Gap of a valence-bond solid of spins 3/2 and 2

An infinite chain repeats the sites A, B, C, D, E, F, of spins 3/2, 3/2, 3/2, 3/2, 2, 2. H = Σhᵢ has P(3) on AB, P(2) + P(3) on BC, P(3) on CD, 2P(5/2) + P(7/2) on DE, 2P(3) + P(4) on EF and 2P(5/2) + 2P(7/2) on FA, where P(J) projects two neighbours on total spin J. Bound the bulk gap Δ.

All bounds are rounded outwards (lower ones down, upper ones up). The percentage width comes from the printed bounds, as does the percentage after “at least”, which is rounded down.

The ground state Ω has n = 1, 2, 1, 2, 2, 2 spin-½ singlets on AB, BC, CD, DE, EF, FA, which caps J at 2, 1, 2, 3/2, 2, 3/2, and is unique by the AKLT argument. With x = Sᵢ·Sᵢ₊₁:
AB, CD: J = 0, 1, 2, 3 has x = −15/4, −11/4, −3/4, 9/4, so h = (4x + 15)(4x + 11)(4x + 3)/5760
BC: J = 0, 1, 2, 3 has x = −15/4, −11/4, −3/4, 9/4, so h = −(4x + 15)(4x + 11)(x − 3)/360
DE: J = 1/2, 3/2, 5/2, 7/2 has x = −9/2, −3, −1/2, 3, so h = −(2x + 9)(x + 3)(16x − 55)/630
EF: J = 0, 1, 2, 3, 4 has x = −6, −5, −3, 0, 4, so h = −(x + 6)(x + 5)(x + 3)(13x − 56)/2520
FA: J = 1/2, 3/2, 5/2, 7/2 has x = −9/2, −3, −1/2, 3, so h = −(2x + 9)(x + 3)(x − 4)/45

Upper bounds. The single mode ΣuᵢSᵢᶻΩ is orthogonal to Ω. Sᵢᶻ raises a bond's total spin J by at most 1, so the bond costs K|uᵢ − uᵢ₊₁|², with K the product of the top J's probability, the mean squared matrix element and the first penalty. Correlations are ⟨SᵢᶻSⱼᶻ⟩ = (Sᵢ+1)(Sⱼ+1)/3 times −n/(n+2) for each bond between.
bond | J: probability | squared element | K | −n/(n+2)
AB | 0: 1/6, 1: 5/12, 2: 5/12 | 2 → 3: 7/20 | 7/48 | −1/3
BC | 0: 3/8, 1: 5/8 | 1 → 2: 2/3 | 5/12 | −1/2
CD | 0: 1/6, 1: 5/12, 2: 5/12 | 2 → 3: 7/20 | 7/48 | −1/3
DE | 1/2: 1/2, 3/2: 1/2 | 3/2 → 5/2: 7/10 | 7/10 | −1/2
EF | 0: 1/5, 1: 9/20, 2: 7/20 | 2 → 3: 4/5 | 14/25 | −1/2
FA | 1/2: 1/2, 3/2: 1/2 | 3/2 → 5/2: 7/10 | 7/10 | −1/2
For uᵢ = (−1)ⁱ a cell has energy 1601/150 and squared norm 13594/429, so Δ ≤ 0.337. Multiplying uᵢ by 2, 3, 3, 2, 1, 1 on A, B, C, D, E, F changes these to 22279/600 and 101653/858, so Δ ≤ 0.314. Optimizing a plane wave that alters Ω's matrix-product tensors on 1, 2, 3 sites (26, 109, 397 parameters, 0.5 s) gives Δ ≤ 0.285, 0.249, 0.244 at a phase per cell of 0. On 2 sites, waves with Sᶻ = 0, 1, 2 give 0.249, 0.249, 0.663.

On three sites the penalized spins of the two bonds overlap by 6j symbols. The lowest sectors of h₁ + h₂ with several states in which both bonds can be penalized:
sites | total spin | bond spins | overlaps | least nonzero level
ABC | 3/2 | 3 × 2,3 | [[√35/20,1/20]] | 7/10
ABC | 5/2 | 3 × 2,3 | [[√10/5,1/5]] | (E − 1)(25E² − 50E + 14) = 0, E = (5 − √11)/5
ABC | 7/2 | 3 × 2,3 | [[√3/2,1/2]] | 1
CDE | 1 | 3 × 5/2 | [[√2/10]] | 25E² − 75E + 49 = 0, E = (15 − √29)/10
CDE | 2 | 3 × 5/2,7/2 | [[3√21/35,√7/35]] | 175E³ − 700E² + 820E − 294 = 0, E = 0.7346
CDE | 3 | 3 × 5/2,7/2 | [[9√7/35,√70/35]] | 175E³ − 700E² + 703E − 168 = 0, E = 0.3507
DEF | 3/2 | 5/2,7/2 × 3 | [[3√21/35], [√7/35]] | 175E³ − 875E² + 1290E − 588 = 0, E = 0.9732
DEF | 5/2 | 5/2,7/2 × 3,4 | [[13√14/70,3√30/70], [3√42/70,√10/70]] | 12250E⁴ − 73500E³ + 132325E² − 89860E + 18816 = 0, E = 0.3800
DEF | 7/2 | 5/2,7/2 × 3,4 | [[2√105/35,4/7], [√70/14,√6/14]] | 490E³ − 2940E² + 5013E − 2466 = 0, E = 0.8773
EFA | 3/2 | 3 × 5/2,7/2 | [[3√21/35,√7/35]] | 6/5
EFA | 5/2 | 3,4 × 5/2,7/2 | [[13√14/70,3√42/70], [3√30/70,√10/70]] | 875E⁴ − 6125E³ + 13690E² − 11220E + 2688 = 0, E = 0.4071
EFA | 7/2 | 3,4 × 5/2,7/2 | [[2√105/35,√70/14], [4/7,√6/14]] | 35E³ − 245E² + 507E − 306 = 0, E = 1.081
FAB | 1 | 5/2 × 3 | [[√2/10]] | 25E² − 75E + 49 = 0, E = (15 − √29)/10
FAB | 2 | 5/2,7/2 × 3 | [[3√21/35], [√7/35]] | (E − 2)(25E² − 75E + 42) = 0, E = (15 − √57)/10
FAB | 3 | 5/2,7/2 × 3 | [[9√7/35], [√70/35]] | (E − 2)(25E² − 75E + 24) = 0, E = (15 − √129)/10
BCD has the same least levels as ABC.
Over all sectors, listed or not, the nonzero levels are at least 0.3366 on ABC and BCD; 0.3507 on CDE; 0.3799 on DEF; 0.407 on EFA; 0.3642 on FAB. As H² ≥ Σ(hᵢ + hᵢ₊₁)² − Σhᵢ², and h² is at most its largest weight times h, H² ≥ γH holds with γ, set by DE, equal to 0.3507 + 0.3799 − 2, which is not positive.

Lower bounds. Let εₘ be the least nonzero level of m consecutive terms with open ends. Terms more than 1 apart commute, so their products are ≥ 0, and ‖h‖ ≤ 2. Squaring the block and adding its translates, as Knabe did, then gives Δ ≥ (mεₘ − 2)/(m − 1), which no length below makes positive. More flexibly, a semidefinite program makes Σᵢⱼhᵢhⱼ/(m − |i − j|) − γΣhᵢ/m + Y⊗1 − 1⊗Y ≥ 0 on the block, where Y acts on the excited states of m − 1 terms, within each total spin. Over all translates Y cancels and only distant products are missing, so H² ≥ γH and Δ ≥ γ.
m | largest matrix | εₘ ≥ | its total spin and sites | unknowns in Y | γ | seconds
2 | 4 | 0.3366 | 5/2, ABC | 10 | fails (≈ −0.68) | 0.07
3 | 13 | 0.3034 | 2, ABCD | 126 | 0.113 | 0.4
4 | 46 | 0.2816 | 3, ABCDE | 1576 | 0.232 | 3
5 | 160 | 0.2842 | 3, ABCDEF | – | not run | 0.5

What mattered at m = 4. Each version of that inequality is limited by a worst block state (uncertified), whose products at distance 0, 1, … add up to about the best γ, in units of its energy. With Y = 0 it has 16, 25, 40, 19% of its energy on successive terms, whereas Y forces equal shares, on average over where the block starts.
version | % of its energy in the leading parts of h | products by distance | γ
Y = 0 | EF(3): 37, DE(5/2): 22, FA(5/2): 18, CD(3): 17, the rest: 6 | 1.781, −2.089, 0.251, 0.007 | none
no products beyond distance 1 | EF(3): 27, FA(5/2): 18, DE(5/2): 17, AB(3): 12, the rest: 26 | 1.638, −1.766 | none
full | CD(3): 22, AB(3): 21, BC(2): 21, EF(3): 13, the rest: 23 | 1.341, −1.267, 0.151, 0.007 | 0.232

So 0.232 ≤ Δ ≤ 0.244, a width of 4.9% of the upper bound. The bound from the best explicit u above is too high by at least 28%.